A sum of squares for the transverse-field Ising model on a square pyramid

Each site has a spin ½ with Pauli matrices X, Y, Z, and a string is a product of these. Enclose the lowest eigenvalue E₀ of
  (a) H = −Z₁Z₂ − Z₁Z₄ − Z₁Z₅ − Z₂Z₃ − Z₂Z₅ − Z₃Z₄ − Z₃Z₅ − Z₄Z₅ − X₁ − X₂ − X₃ − X₄ − X₅
  (b) H = −Z₁Z₂ − 2Z₁Z₄ − 2Z₁Z₅ − 2Z₂Z₃ − 2Z₂Z₅ − Z₃Z₄ − 2Z₃Z₅ − 2Z₄Z₅ − X₁ − 4X₂ − X₃ − 4X₄ − 2X₅

Bounds are rounded outwards (lower ones down, upper ones up). Unless stated otherwise, percentages come from the rounded numbers as printed.

(a) Giving each term its own lowest eigenvalue, E₀ ≥ −13. The aim is to write the energy as a constant plus squares A†A, whose means cannot be negative. H is unchanged by the site permutations (1 2 3 4) and (1 3). Average the ground state over the group that these generate, and write ≃ between operators that then have equal means. Then H ≃ −4Z₁Z₂ − 4Z₁Z₅ − 4X₁ − X₅. In A†A, two strings with real coefficients leave a cross term only if they commute, and a relative factor i reverses that. Take
  A₁ = 7 − 11Z₁Z₂ + Z₁Z₄ − Z₃Z₄ − X₃ + 5iZ₁Y₂ + 3iZ₁Y₅ − 3iZ₂Y₅ + 5Z₁Z₃ − 2Z₂Z₄
    A₁†A₁ = 245 − 176Z₁Z₂ + 48Z₁Z₄ − 4Z₃Z₄ − 14X₃ + 68Z₁Z₃ − 50Z₂Z₄ + 2Z₁Z₂Z₃Z₄ + 22Z₁Z₂X₃ − 110X₂ − 106Z₂Z₃ − 2Z₁X₃Z₄ + 4Z₂X₃Z₄ + 30Y₂Y₅ − 20Z₁X₂Z₄ ≃ 245 − 238Z₁Z₂ − 124X₁ + 18Z₁Z₃ + 2Z₁Z₂Z₃Z₄ + 4Z₁X₂Z₃ + 30Y₁Y₅
  A₂ = 11Z₁ − 10Z₅ − 5iY₁ + 3iY₅
    A₂†A₂ = 255 − 220Z₁Z₅ − 110X₁ − 60X₅ − 30Y₁Y₅
Let W = A₁†A₁ + A₂†A₂, and compare it with the energy term by term:
operator | coefficient in W | in 60H
Z₁Z₂ | −238 | −240
Z₁Z₅ | −220 | −240
X₁ | −124 − 110 = −234 | −240
X₅ | −60 | −60
Z₁Z₃ | 18 | 0
Z₁Z₂Z₃Z₄ | 2 | 0
Z₁X₂Z₃ | 4 | 0
Y₁Y₅ | 30 − 30 = 0 | 0
1 | 245 + 255 = 500 | 0
So 60H ≃ W − 500 − 2Z₁Z₂ − 20Z₁Z₅ − 6X₁ − 18Z₁Z₃ − 2Z₁Z₂Z₃Z₄ − 4Z₁X₂Z₃. As ⟨W⟩ ≥ 0 and no string's mean exceeds 1 in size, E₀ ≥ (−500 − 2 − 20 − 6 − 18 − 2 − 4)/60 = −46/5 = −9.2.

For an upper bound, take these blocks side by side (unnormalized, with Z = 1 on ↑):
  |↑↓⟩ + |↓↑⟩ + 7|↓↓⟩ on sites 1 and 5, with ⟨X₁⟩ = ⟨X₅⟩ = 14/51, ⟨Z₁⟩ = ⟨Z₅⟩ = −49/51, ⟨Z₁Z₅⟩ = 47/51
  |↑↓⟩ + |↓↑⟩ + 6|↓↓⟩ on sites 2 and 3, with ⟨X₂⟩ = ⟨X₃⟩ = 6/19, ⟨Z₂⟩ = ⟨Z₃⟩ = −18/19, ⟨Z₂Z₃⟩ = 17/19
  |↑⟩ + 6|↓⟩ on site 4, with ⟨X₄⟩ = 12/37, ⟨Z₄⟩ = −35/37
A term's mean is the product of its parts' means in the blocks. This gives ⟨H⟩ = −(−49/51)·(−18/19) − (−49/51)·(−35/37) − 47/51 − 17/19 − (−18/19)·(−49/51) − (−18/19)·(−35/37) − (−18/19)·(−49/51) − (−35/37)·(−49/51) − 14/51 − 6/19 − 6/19 − 12/37 − 14/51 = −8494/969 ≤ −8.7657.

Hence −9.2 ≤ E₀ ≤ −8.7657, a gap of 5.0% of the trial energy's depth below the spectrum's mean (at 0). Numerically (uncertified) E₀ ≈ −8.8285, so the lower bound has 86% of the slack. Of the unrounded lower bound's slack in the ground state, in shares rounded to add up, the squares in turn hold 36%, 11%, and the leftover terms 53%.

(b) Term by term, E₀ ≥ −26. H is unchanged by the site permutation (1 3)(2 4). Average the ground state over the group that this generates, and write ≃ between operators that then have equal means. Then H ≃ −2Z₁Z₂ − 4Z₁Z₄ − 4Z₁Z₅ − 4Z₂Z₅ − 2X₁ − 8X₂ − 2X₅. Take
  A₁ = 3 − 2Z₃Z₅ − 4X₅ − 3iZ₁Y₅
    A₁†A₁ = 38 − 12Z₃Z₅ − 24X₅ + 12Z₁Z₃X₅ − 24Z₁Z₅ ≃ 38 − 36Z₁Z₅ − 24X₅ + 12Z₁Z₃X₅
  A₂ = 1 − 6Z₃Z₄ + 2Z₃Z₅ + 4iZ₃Y₄ + 2Z₁Z₃
    A₂†A₂ = 61 − 12Z₃Z₄ + 4Z₃Z₅ + 4Z₁Z₃ − 24Z₄Z₅ − 48X₄ − 24Z₁Z₄ + 8Z₁Z₅ ≃ 61 − 12Z₁Z₂ + 12Z₁Z₅ + 4Z₁Z₃ − 24Z₂Z₅ − 48X₂ − 24Z₁Z₄
  A₃ = 3 − 3Z₃Z₅ − 2X₃ + iZ₁Y₅
    A₃†A₃ = 23 − 18Z₃Z₅ − 12X₃ − 6Z₁Z₃X₅ ≃ 23 − 18Z₁Z₅ − 12X₁ − 6Z₁Z₃X₅
Let W = A₁†A₁ + 2A₂†A₂ + 2A₃†A₃:
operator | in W | in 12H
Z₁Z₂ | 2·(−12) = −24 | −24
Z₁Z₄ | 2·(−24) = −48 | −48
Z₁Z₅ | −36 + 2·12 + 2·(−18) = −48 | −48
Z₂Z₅ | 2·(−24) = −48 | −48
X₁ | 2·(−12) = −24 | −24
X₂ | 2·(−48) = −96 | −96
X₅ | −24 | −24
Z₁Z₃X₅ | 12 + 2·(−6) = 0 | 0
Z₁Z₃ | 2·4 = 8 | 0
1 | 38 + 2·61 + 2·23 = 206 | 0
So 12H ≃ W − 206 − 8Z₁Z₃. Thus E₀ ≥ (−206 − 8)/12 = −107/6 ≥ −17.8334.

For an upper bound, take these blocks side by side:
  |↑↓↓⟩ + |↓↑↓⟩ + |↓↓↑⟩ + 7|↓↓↓⟩ on sites 1, 3 and 5, with ⟨X₁⟩ = ⟨X₃⟩ = ⟨X₅⟩ = 7/26, ⟨Z₁⟩ = ⟨Z₃⟩ = ⟨Z₅⟩ = −25/26, ⟨Z₁Z₅⟩ = ⟨Z₃Z₅⟩ = 12/13
  |↑⟩ + 3|↓⟩ on site 2, with ⟨X₂⟩ = 3/5, ⟨Z₂⟩ = −4/5
  |↑⟩ + 3|↓⟩ on site 4, with ⟨X₄⟩ = 3/5, ⟨Z₄⟩ = −4/5
This gives ⟨H⟩ = −(−25/26)·(−4/5) − 2·(−25/26)·(−4/5) − 2·(12/13) − 2·(−4/5)·(−25/26) − 2·(−4/5)·(−25/26) − (−25/26)·(−4/5) − 2·(12/13) − 2·(−4/5)·(−25/26) − 7/26 − 4·(3/5) − 7/26 − 4·(3/5) − 2·(7/26) = −1122/65 ≤ −17.2615.

Hence −17.8334 ≤ E₀ ≤ −17.2615, a gap of 3.3% of the trial energy's depth below the spectrum's mean (at 0). Numerically E₀ ≈ −17.4262, so the lower bound has 71% of the slack. The squares hold 12%, 17%, 55%, and the leftover terms 16%.